The anatomy of a DQG certificate for ClNB⁻, (14e, 11o)

The model geometry is linear, with these bond lengths in Å: B–N 1.30; N–Cl 1.66. H is the Coulomb Hamiltonian of 14 electrons in the 11 natural orbitals of a ¹A₁ CASSCF/def2-SVP solution, with 8 inner orbitals (6 a₁, 1 b₁, 1 b₂) kept full. This finite model is defined by its integrals in double precision, and its lower bounds say nothing about the continuum.

Orbitals (C2v labels; main atomic weights):
1 (b₁), 2 (b₂): Cl 3pπ
3 (a₁): σ on B; B 2s 75%, B 2p 13%
4 (a₁): σ(B–N); N 2s 47%, B 2p 38%
5 (a₁): σ(N–Cl); Cl 3p 51%, N 2p 36%
6 (b₁), 7 (b₂): π(B–N); N 2p 75%, B 2p 24%
8 (b₁), 9 (b₂): π*(B–N); B 2p 62%, N 2p 23%, non-valence 15%
10 (a₁): σ*(N–Cl); Cl 3p 42%, N 2p 27%
11 (a₁): σ*(B–N); B 2p 37%, B 2s 21%, N 2p 17%

The determinant Φ with occupations |22222220000⟩ lies at −538.3228 hartree. E is H's lowest singlet eigenvalue, in millihartree (mEh) from there, and −E will be called the correlation energy. Which spin and symmetry blocks of the D, Q and G conditions carry the lower bound, and which squares hold its slack?

Energy bounds are rounded outwards (lower ones down, upper ones up). The gaps and percentages that follow come from the printed numbers, except the channels' shares in Φ and Ψ, which are rounded to add up to 100%.

⟨H⟩ is linear in the one- and two-electron density matrices (the moments), so its minimum under conditions that every state obeys is a lower bound, here certified in interval arithmetic. The minimizing moments are called the optimum. With annihilators a, occupations n = a†a and their total N, ⟨B†B⟩ ≥ 0 for any linear combination B of monomials aa (D), a†a† (Q) or a†a (G). The moments are spin-invariant, and obey the sum rules ⟨X(N − 14)⟩ = ⟨XS_z⟩ = 0 for X = 1 or a†a. So the 14 electrons form 28 singlet and 63 triplet pairs, and the 8 holes 10 and 18. The singlet operators are P(p,q) = (a_p↑a_q↓ + a_q↑a_p↓)/√2, P(p,p) = a_p↑a_p↓ and C(p,q) = (a†_p↑a_q↑ + a†_p↓a_q↓)/√2, and the triplets are represented by R(p,q) = a_p↑a_q↑ and M(p,q) = a†_p↑a_q↓. Each condition thus splits into a singlet and a triplet channel, which are matrices with a row for each operator.

Full CI (8,412 ¹A₁ functions) gives a state Ψ with the leading weights |22222220000⟩ 0.932, |22222111100⟩ 0.011, |22220220020⟩ 0.0092, |22222022000⟩ 0.0082, |22222200200⟩ 0.0082, |22212121001⟩ 0.0037 and occupations 1.999, 1.999, 1.996, 1.982, 1.968, 1.957, 1.957, 0.043, 0.043, 0.037, 0.017. Ψ proves E ≤ −135.01 and is numerically exact, so a lower bound's gap to that is its own slack. DQG gives E ≥ −152.64 in 1.0 s, a gap of 17.63 mEh, or 13% of the correlation energy.

The multipliers found write H − L = Σ w B†B, with L the bound and w ≥ 0 in mEh, up to the sum rules and the spin average. So in Φ the squares add up to −L = 152.64 mEh. These are the largest, with the leading terms of each normalized B (all such details are uncertified).
block | terms of B that annihilate Φ | its other terms | w | ⟨B†B⟩ in Φ | product
G singlet A₁ | 0.53 C(4,11) − 0.41 C(6,8) + 0.41 C(7,9) + … | −0.16 C(3,3) − 0.15 C(8,6) + 0.15 C(9,7) + 0.10 C(10,5) + 0.09 C(4,4) + … | 1606 | 0.062 | 99.6
G triplet A₁ | 0.60 M(4,11) − 0.38 M(6,8) + 0.38 M(7,9) + … | 0.08 M(8,6) − 0.08 M(9,7) − 0.05 M(11,4) − 0.04 M(10,5) + 0.02 M(11,3) + … | 633 | 0.018 | 11.4
Q singlet A₁ | 0.87 P†(3,3) + 0.25 P†(4,4) − 0.17 P†(3,5) + … | 0.07 P†(8,8) + 0.07 P†(9,9) + 0.03 P†(10,10) + 0.03 P†(11,11) − 0.01 P†(10,11) | 489 | 0.011 | 5.38
D singlet A₁ | 0.56 P(11,11) + 0.49 P(8,8) + 0.49 P(9,9) + … | 0.07 P(4,4) + 0.06 P(6,6) + 0.06 P(7,7) + 0.05 P(5,5) + 0.05 P(3,3) + … | 263 | 0.018 | 4.73
That is 79% of the sum.

In Ψ they add up to the gap, and the bound would be exact if every B annihilated Ψ. These are the largest there.
block | terms of B that annihilate Φ | its other terms | w | ⟨B†B⟩ in Ψ | product
G singlet A₁ | 0.53 C(4,11) − 0.41 C(6,8) + 0.41 C(7,9) + … | −0.16 C(3,3) − 0.15 C(8,6) + 0.15 C(9,7) + 0.10 C(10,5) + 0.09 C(4,4) + … | 1606 | 0.00074 | 1.19
G singlet B₁ | 0.63 C(4,8) − 0.52 C(6,11) + 0.28 C(6,10) + … | 0.04 C(10,6) − 0.03 C(11,6) − 0.03 C(8,5) + 0.02 C(8,4) − 0.02 C(8,3) | 520 | 0.0018 | 0.936
G singlet B₂ | 0.63 C(4,9) + 0.52 C(7,11) − 0.28 C(7,10) + … | −0.04 C(10,7) + 0.03 C(11,7) − 0.03 C(9,5) + 0.02 C(9,4) − 0.02 C(9,3) | 520 | 0.0018 | 0.936
Q triplet A₁ | 0.61 R†(5,10) − 0.46 R†(4,11) + 0.34 R†(6,8) + … | none above 0.01 | 685 | 0.0012 | 0.822
That is 22% of the sum.

Each channel's share of those two sums, over all its squares before rounding, and the bound without it:
channel | rows | in Φ | in Ψ | E ≥ without it | factor on the gap
D singlet | 66 | 4% | 4% | −156.9 | ×1.24
D triplet | 55 | < 1% | 3% | −152.77 | ×1.01
Q singlet | 66 | 10% | 14% | −165.4 | ×1.72
Q triplet | 55 | < 1% | 13% | −157.1 | ×1.25
G singlet | 121 | 74% | 51% | −1116 | ×55.6
G triplet | 121 | 12% | 15% | −163.2 | ×1.60

Without the G singlet, the optimum violates G, for example on orbitals 6, 7 [π(B–N)] and 8, 9 [π*(B–N)]. Take B₁ = a†₉↑a₇↑, B₂ = a†₉↓a₇↓ and B₃ = a†₆↑a₈↑.
rounded mean of | Ψ | optimum
B₁†B₁ = n₇↑(1−n₉↑) = n₇↑ − n₇↑n₉↑ | 0.976 | 0.802
B₂†B₂ = n₇↓(1−n₉↓) = n₇↓ − n₇↓n₉↓ | 0.976 | 0.802
B₃†B₃ = (1−n₆↑)n₈↑ = n₈↑ − n₆↑n₈↑ | 0.019 | 0.178
B₁†B₂ = a†₇↑a₉↑a†₉↓a₇↓ = −a†₇↑a†₉↓a₉↑a₇↓ | 0.009 | 0.002
B₁†B₃ = a†₇↑a₉↑a†₆↑a₈↑ = a†₆↑a†₇↑a₉↑a₈↑ | 0.042 | 0.387
B₂†B₃ = a†₇↓a₉↓a†₆↑a₈↑ = a†₆↑a†₇↓a₉↓a₈↑ | 0.063 | 0.382
For B = B₁ + B₂ − 2B₃, the last column gives ⟨B†B⟩ = 0.802 + 0.802 + 4×0.178 + 2×0.002 − 4×0.387 − 4×0.382 = −0.756, against 1.626 in Ψ.

Without the Q singlet, the optimum violates Q, for example on orbitals 5 [σ(N–Cl)] and 10 [σ*(N–Cl)]. Take B₁ = a†₁₀↑a†₁₀↓ and B₂ = a†₅↑a†₅↓.
rounded mean of | Ψ | optimum
B₁†B₁ = (1−n₁₀↑)(1−n₁₀↓) = 1 − n₁₀↑ − n₁₀↓ + n₁₀↑n₁₀↓ | 0.975 | 0.962
B₂†B₂ = (1−n₅↑)(1−n₅↓) = 1 − n₅↑ − n₅↓ + n₅↑n₅↓ | 0.011 | 0.003
B₁†B₂ = a₁₀↓a₁₀↑a†₅↑a†₅↓ = a†₅↑a†₅↓a₁₀↓a₁₀↑ | −0.098 | −0.113
In the last column the cross term's size exceeds the Cauchy–Schwarz limit √(0.962×0.003) = 0.054. For B = B₁ + 6B₂, ⟨B†B⟩ = 0.962 + 36×0.003 − 12×0.113 = −0.286, against 0.195 in Ψ.

Without the G triplet, the optimum violates G, for example on orbitals 5 [σ(N–Cl)], 6 [π(B–N)], 8 [π*(B–N)] and 10 [σ*(N–Cl)]. Take B₁ = a†₁₀↑a₅↓, B₂ = a†₈↑a₆↓ and B₃ = a†₅↑a₁₀↓.
rounded mean of | Ψ | optimum
B₁†B₁ = n₅↓(1−n₁₀↑) = n₅↓ − n₅↓n₁₀↑ | 0.9762 | 0.9696
B₂†B₂ = n₆↓(1−n₈↑) = n₆↓ − n₆↓n₈↑ | 0.9675 | 0.9649
B₃†B₃ = (1−n₅↑)n₁₀↓ = n₁₀↓ − n₅↑n₁₀↓ | 0.0110 | 0.0149
B₁†B₂ = a†₅↓a₁₀↑a†₈↑a₆↓ = −a†₅↓a†₈↑a₁₀↑a₆↓ | −0.0038 | −0.0034
B₁†B₃ = a†₅↓a₁₀↑a†₅↑a₁₀↓ = −a†₅↑a†₅↓a₁₀↓a₁₀↑ | 0.0981 | 0.1211
B₂†B₃ = a†₆↓a₈↑a†₅↑a₁₀↓ = −a†₅↑a†₆↓a₁₀↓a₈↑ | −0.0180 | −0.0573
For B = 2B₁ − B₂ − 13B₃, the last column gives ⟨B†B⟩ = 4×0.9696 + 0.9649 + 169×0.0149 + 4×0.0034 − 52×0.1211 − 26×0.0573 = −0.4120, against 1.1773 in Ψ.

Without the Q triplet, the optimum violates Q, for example on orbitals 5 [σ(N–Cl)] and 10 [σ*(N–Cl)]. For B = a†₅↑a†₁₀↑, B†B = (1−n₅↑)(1−n₁₀↑) = 1 − n₅↑ − n₁₀↑ + n₅↑n₁₀↑ has the mean 0.002 in Ψ, but −0.003 in that optimum.

Without the D singlet, the optimum violates D, for example on orbitals 6 [π(B–N)], 8 [π*(B–N)] and 10 [σ*(N–Cl)]. Take B₁ = a₆↓a₆↑, B₂ = a₁₀↓a₁₀↑ and B₃ = a₈↓a₈↑.
rounded mean of | Ψ | optimum
B₁†B₁ = n₆↑n₆↓ | 0.967 | 0.963
B₂†B₂ = n₁₀↑n₁₀↓ | 0.012 | 0.012
B₃†B₃ = n₈↑n₈↓ | 0.010 | 0.009
B₁†B₂ = a†₆↑a†₆↓a₁₀↓a₁₀↑ | −0.023 | −0.043
B₁†B₃ = a†₆↑a†₆↓a₈↓a₈↑ | −0.093 | −0.102
B₂†B₃ = a†₁₀↑a†₁₀↓a₈↓a₈↑ | 0.003 | −0.007
For B = B₁ + 3B₂ + 5B₃, the last column gives ⟨B†B⟩ = 0.963 + 9×0.012 + 25×0.009 − 6×0.043 − 10×0.102 − 30×0.007 = −0.192, against 0.347 in Ψ.

Dropping a single symmetry block of G gives these lower bounds, and factors on the gap.
symmetry | rows | singlet | triplet
A₁ | 43 | −1114 (×55.5) | −162.1 (×1.54)
A₂ | 18 | −157.0 (×1.25) | −152.77 (×1.01)
B₁ | 30 | −162.1 (×1.54) | −153.06 (×1.02)
B₂ | 30 | −162.1 (×1.54) | −153.06 (×1.02)